Random isotopes in a harmonic comb: the zero-point energy

Atoms of mass 1 on the infinite comb (a backbone of A sites, each with one B site hanging from it) have one displacement x each. An A site (1/2 of all) has 2 backbone bonds and 1 tooth bond, and a B site has 1 tooth bond. A bond costs ½K(x_i − x_j)², with K = 1 (backbone) and 3 (tooth), and each site has a tether 2x². Independently, with probability 1/2, each B atom has its mass multiplied by 1/2.
Bound the quantum ground-state energy per atom, e, with ħ = 1.

Bounds and ranges, including those in percent, are rounded outwards (lower ends down, upper ends up). Gaps and other percentages come from the printed bounds.

Let ξ = 1 or 2 be the factor on a B atom's inverse mass, so that ξ_k = ⟨ξᵏ⟩ = 3/2, 5/2, 9/2, 17/2. With D the force-constant matrix in mass-weighted coordinates, e = ½ tr √D per atom. This is 1.3822818 to 1.3822819 if every ξ = 1, and 1.6513649 to 1.6513650 if every ξ = 2. It is jointly concave in the ξ's and, as a trace norm, jointly convex in their square roots. By Jensen's inequality, the uniform crystal with ξ = 3/2 gives e ≤ 1.528065, and that with ξ = 1.457 ≤ ⟨√ξ⟩² gives e ≥ 1.516574. With Φ the force constants, D has the spectrum of D′ = √Φ M⁻¹ √Φ, which is linear in the ξ's. Raising one ξ lowers D′^(−1/2), and with it the slope of e in any other, so e is also concave in the probability. Two pure domains thus give e ≥ 1/2 × 1.3822818 + 1/2 × 1.6513649 ≥ 1.516823.

At most μ₀ = 1 mode per atom can have ω > 0. The moments μ_k = tr Dᵏ per atom are sums over closed walks on the atoms. Staying has the weight 9/m on A and 7/m on B, and stepping along a bond −K/m. Using one B atom j times brings a factor ξ_j:
μ₁ = 9/2 + (7/2)ξ₁ = 39/4
μ₂ = 83/2 + 9ξ₁ + (49/2)ξ₂ = 465/4
μ₃ = 783/2 + (243/2)ξ₁ + (189/2)ξ₂ + (343/2)ξ₃ = 6327/4
μ₄ = 7539/2 + 1494ξ₁ + 1215ξ₂ + 882ξ₃ + (2401/2)ξ₄ = 92885/4

Now 2e sums ω over the modes, and μ_k sums ω²ᵏ. By Hölder's inequality, e ≤ ½√(μ₀μ₁) ≤ 1.5613 and e ≥ ½√(μ₁³/μ₂) ≥ 1.4118. Polynomials that are nonnegative for ω ≥ 0 and have no odd power beyond ω, summed over the modes, do better:
(ω − 3)²(ω − 4)²(ω² + 14ω + 61) = ω⁶ − 62ω⁴ + 2245ω² − 8232ω + 8784 ≥ 0, so 16464e ≤ 8784μ₀ + 2245μ₁ − 62μ₂ + μ₃, or e ≤ 1.5214.
ω(ω − 3)²(ω − 4)²(61ω³ + 854ω² + 4309ω + 8232) = 61ω⁸ − 3194ω⁶ + 64621ω⁴ − 762480ω² + 1185408ω ≥ 0, so 2370816e ≥ 762480μ₁ − 64621μ₂ + 3194μ₃ − 61μ₄, or e ≥ 1.5005.

Such polynomials with n double roots need the moments up to μ_2n, and the best roots are Gauss nodes. The moments are exact, from an expansion in the fluctuations of ξ with the listed number of terms.
n | μ_2n/μ_(2n−1) | terms | e ≥ | e ≤ | gap/upper bound | seconds from n − 1 to n
2 | 14.7 | 58 | 1.5071 | 1.5184 | 0.74% | 0.002
3 | 15.7 | 121 | 1.51619 | 1.51690 | 0.047% | 0.002
4 | 16.1 | 229 | 1.516763 | 1.516828 | 0.0043% | 0.002
5 | 16.3 | 409 | 1.516817 | 1.516824 | 0.00046% | 0.003
The moments haven't caught up with the lower bound from uniform crystals, and 1.516823 ≤ e ≤ 1.516824.

The random mixture lies at most 0.000043% above two pure domains. At other probabilities, with n = 15:
probability | μ₁ | μ₂ | e ≥ | e ≤ | excess over domains
0.1 | 8.35 | 83.25 | 1.409190 | 1.409191 | at most 0.000064%
0.25 | 8.875 | 95.625 | 1.449552 | 1.449553 | at most 0.000030%
0.75 | 10.625 | 136.875 | 1.584094 | 1.584095 | at most 0.000056%
0.9 | 11.15 | 149.25 | 1.624456 | 1.624457 | at most 0.000026%